Quenched free energy of a disordered three-state Potts ladder

Each site of an infinite two-leg ladder has one of three colours. A step adds a rung, with weight u if its colours agree or v if not, times x for each leg along which the colour repeats. Steps are independently of type A with v = 3 or B with v = 4, equally likely, and x = 2 and u = 1 throughout. Bound γ = lim ⟨ln Z⟩/N = −βf per step.

Bounds are rounded outwards (lower ones down, upper ones up), as are the least and greatest ratios below. Gaps come from the printed numbers.

The state is the last rung, alike or unlike. From the old state (row) to the new (column), the transfer matrices are A = [6 30; 5 33] and B = [6 40; 5 44].

By Jensen, averaging Z itself bounds γ from above: (1/2)A + (1/2)B = [12 70; 10 77]/2 has the characteristic polynomial 2λ² − 89λ + 112 and top eigenvalue (89 + 5√281)/4 ≈ 43.2038, so γ ≤ 3.7660. Multiplying each type's matrix by some c > 0 only adds ⟨ln c⟩ to γ, but can improve this annealed bound (Morita). Annealing shifts the types' frequencies to 0.437 and 0.563, and c = (9, 7) counters that. It gives [96 550; 80 605]/2, with eigenvalue (701 + √435081)/4 ≈ 340.1517, and subtracting (1/2) ln 9 + (1/2) ln 7 leaves γ ≤ 3.7579. Such weights on runs of 2, 3 and 4 steps give 3.7578226, 3.7578226 and 3.7578226. From below, ln Z is convex in the entries' logarithms, so each entry may be replaced by its geometric mean: [6 34.6410; 5 38.1051] has eigenvalue 42.8104, and γ ≥ 3.7567.

End the product of matrices with the column e = (1, 1), which doesn't change γ. A step M after the k steps W multiplies Z by a weighted mean of the ratios of WMe's components to We's, whatever came earlier. So the mean logarithms of the least and greatest ratio bound γ.
k = 0: Ae = (36, 38): 36 to 38; Be = (46, 49): 46 to 49. So (1/2) ln 36 + (1/2) ln 46 ≤ γ ≤ (1/2) ln 38 + (1/2) ln 49, or 3.706 ≤ γ ≤ 3.765.
k = 1: AAe = (1356, 1434): 113/3 to 717/19; ABe = (1746, 1847): 97/2 to 1847/38; BAe = (1736, 1852): 868/23 to 1852/49; BBe = (2236, 2386): 1118/23 to 2386/49. So (1/4) ln(113/3) + (1/4) ln(97/2) + (1/4) ln(868/23) + (1/4) ln(1118/23) ≤ γ ≤ (1/4) ln(717/19) + (1/4) ln(1847/38) + (1/4) ln(1852/49) + (1/4) ln(2386/49), or 3.7562 ≤ γ ≤ 3.7581.
k = 2: AAAe = (51156, 54102): 37.725 to 37.729; AABe = (65886, 69681): 48.588 to 48.593; ABAe = (65976, 69796): 37.786 to 37.789; ABBe = (84996, 89918): 4722/97 to 48.684; BAAe = (65496, 69876): 37.728 to 37.731; BABe = (84356, 89998): 48.592 to 48.596; BBAe = (84496, 90168): 37.788 to 37.791; BBBe = (108856, 116164): 48.683 to 48.686. The unrounded ratios give 3.757773 ≤ γ ≤ 3.757829.
k = 3: AAAAe = (1929996, 2041146): 37.727 to 37.728; AAABe = (2485746, 2628903): 48.591 to 48.592; AABAe = (2489736, 2633148): 37.788 to 37.789; AABBe = (3207516, 3392274): 48.682 to 48.683; ABAAe = (2489256, 2633388): 37.729 to 37.730; ABABe = (3206076, 3391714): 48.594 to 48.595; ABBAe = (3212016, 3398024): 37.790 to 37.791; ABBBe = (4138056, 4377692): 48.685 to 48.686; BAAAe = (2471016, 2636268): 37.727 to 37.728; BAABe = (3182556, 3395394): 48.591 to 48.592; BABAe = (3187696, 3400904): 37.788 to 37.789; BABBe = (4106696, 4381372): 48.682 to 48.683; BBAAe = (3188016, 3402024): 37.729 to 37.730; BBABe = (4106056, 4381692): 48.594 to 48.595; BBBAe = (4113696, 4389872): 37.790 to 37.791; BBBBe = (5299696, 5655496): 48.685 to 48.686. The unrounded ratios give 3.7578210 ≤ γ ≤ 3.7578228.

Gaps are relative to the plain annealed bound's excess over the last row's midpoint, 0.0082.
k | sequences | γ ≥ | γ ≤ | gap | time
3 | 16 | 3.7578210 | 3.7578228 | 0.022% | <0.01 s
4 | 32 | 3.757822526 | 3.757822578 | 0.00063% | <0.01 s
5 | 64 | 3.757822570 | 3.757822573 | 3.7×10⁻⁵% | <0.01 s

The periodic chain AB = [186 1560; 195 1652] grows at 3.7578 per step, below γ. Long pure stretches, with eigenvalues (39 + √1329)/2 and 25 + √561, give 3.7579, above γ.